Freezing one spin at a time: a lower bound for a C₁₀H₁₀ dianion with one heptagon in the Hubbard model

The neutral parent is C₁₀H₁₀, with the SMILES C=C1C=CC(=C)C(=C)C=C1. Its 10 carbons, numbered in that order, have one π orbital each, and the 10 bonds are 1–2–3–4–5–6, 7–8, 9–10, 2–10, 5–7 and 7–9. The Hamiltonian is H = −t Σ hᵢⱼ + U Σ nᵢ↑nᵢ↓, where hᵢⱼ = Σσ (c†ᵢσ cⱼσ + h.c.) hops along a bond. Here t = 1 and U = 2, so energies are in units of t.

We bound E₀, the lowest energy of this finite lattice model with 12 π electrons, from below using only 10×10 matrices.

Bounds are rounded outwards (lower ones down, upper ones up), unless marked “about”. Gaps and percentages come from the printed numbers.

The Hückel levels are −2.219, −1.693, −1.356, −0.477, −0.404, 0.332, 0.738, 1, 1.984 and 2.095, so 12 free electrons close a shell below a gap of 0.406. Minimizing the one-body part and the interaction separately gives about −7.63. From above, the best determinant found, which breaks spin symmetry with |n↑ − n↓| up to 0.39, gives −4.358 and a Lanczos vector of spin 0 over 44,100 determinants gives E₀ ≤ −4.956, a correlation energy of 0.598.

Every multiplet has a state with six electrons of each spin. Write H = H↑ + H↓, where H↑ has the up spins' one-body terms and half of the interaction. The down electrons don't move in H↑ (a Falicov–Kimball model), so its minimum is found by freezing them on six atoms, raising those by 1, and filling the lowest six levels. H↓ has the same minimum. There are 210 patterns, in 110 symmetry classes, and all were bounded in interval arithmetic in <0.01 s. These are the lowest eight and the highest two. A bond is cut if just one of its ends holds a frozen electron.

frozen on | equivalent patterns | bonds cut | moving electrons there | energy ≥
{2, 3, 4, 5, 7, 9} | 2 | 5 | 2.67 | −2.8948
{2, 3, 4, 5, 7, 10} | 2 | 5 | 2.69 | −2.8912
{2, 3, 4, 5, 9, 10} | 2 | 4 | 2.73 | −2.8392
{3, 4, 5, 7, 9, 10} | 1 | 4 | 2.75 | −2.8324
{2, 3, 4, 5, 6, 7} | 2 | 4 | 2.74 | −2.7917
{2, 3, 5, 6, 7, 10} | 2 | 6 | 2.77 | −2.7706
{2, 4, 5, 6, 7, 9} | 2 | 6 | 2.76 | −2.7542
{2, 3, 5, 7, 8, 9} | 2 | 6 | 2.79 | −2.7480
{1, 3, 4, 6, 8, 9} | 2 | 7 | 3.24 | −2.2628
{1, 3, 4, 6, 8, 10} | 2 | 7 | 3.24 | −2.2624

With {2, 3, 4, 5, 7, 9} frozen, the filled levels are −1.506, −1.101, −0.674, −0.270, 0 and 0.657, and the next is 1.397. Before rounding, the filled levels add up to the table's first energy, so E₀ ≥ 2×(−2.8948) = −5.7896. That closes 69% of the distance from −7.63 to the upper bound and leaves 139% of the correlation energy.

Nothing yet makes the frozen and the moving electrons share one density, as the two spins do at Sᶻ = 0 in any multiplet. Adding Σ wᵢ(nᵢ↑ − nᵢ↓) to H↑ and subtracting it from H↓ leaves H unchanged, and keeps the halves mirror images. A moving electron now pays wᵢ and a frozen one −wᵢ. The table gives mean densities per spin and atom for the pattern above, each rounded on its own, and tuned values of w, with w₁ = 0.

equivalent atoms | frozen | moving | trial state | w
1 | 0 | 0.87 | 0.70 | 0
2 | 1 | 0.40 | 0.57 | −0.15
3, 10 | 1/2 | 0.59 | 0.58 | −0.11
4, 9 | 1 | 0.45 | 0.58 | −0.1
5, 7 | 1 | 0.45 | 0.56 | −0.15
6, 8 | 0 | 0.87 | 0.64 | −0.03

lowest patterns now | bonds cut | filled levels' sum ≥ | Σw over the pattern | energy ≥
{1, 2, 3, 4, 6, 9} | 5 | −3.1070 | −0.49 | −2.6170
{1, 2, 3, 4, 5, 9} | 5 | −3.2253 | −0.61 | −2.6153
{1, 3, 4, 5, 6, 9} | 5 | −3.1041 | −0.49 | −2.6141
{1, 2, 3, 4, 6, 7} | 6 | −3.1505 | −0.54 | −2.6105
{1, 2, 4, 5, 6, 9} | 6 | −3.1388 | −0.53 | −2.6088
{2, 3, 4, 5, 7, 9} | 5 | −3.3645 | −0.76 | −2.6045

So E₀ ≥ 2×(−2.6170) = −5.2340, and the gap shrinks by 67%, to 46% of the correlation energy. For other U and electron numbers N the same steps give:

U | N | a lowest pattern at w = 0 | bonds cut | E₀ ≥ | with tuned w | E₀ ≤ (determinant)
−4 | 12 | {1, 3, 4, 6, 7, 10} | 9 | −30.015 | −29.849 | −28.206
0.5 | 12 | {2, 3, 4, 5, 7, 10} | 5 | −10.066 | −9.858 | −9.795
4 | 12 | {2, 3, 4, 5, 7, 9} | 5 | −0.752 | 0.027 | 1.871
8 | 12 | {2, 3, 4, 5, 7, 9} | 5 | 8.276 | 9.140 | 11.503
16 | 12 | {2, 3, 4, 5, 7, 9} | 5 | 25.014 | 25.601 | 27.997
2 | 10 | {1, 3, 5, 7, 10} | 9 | −8.545 | −8.531 | −7.374
2 | 14 | {1, 2, 3, 4, 5, 7, 9} | 4 | −1.379 | −0.864 | −0.268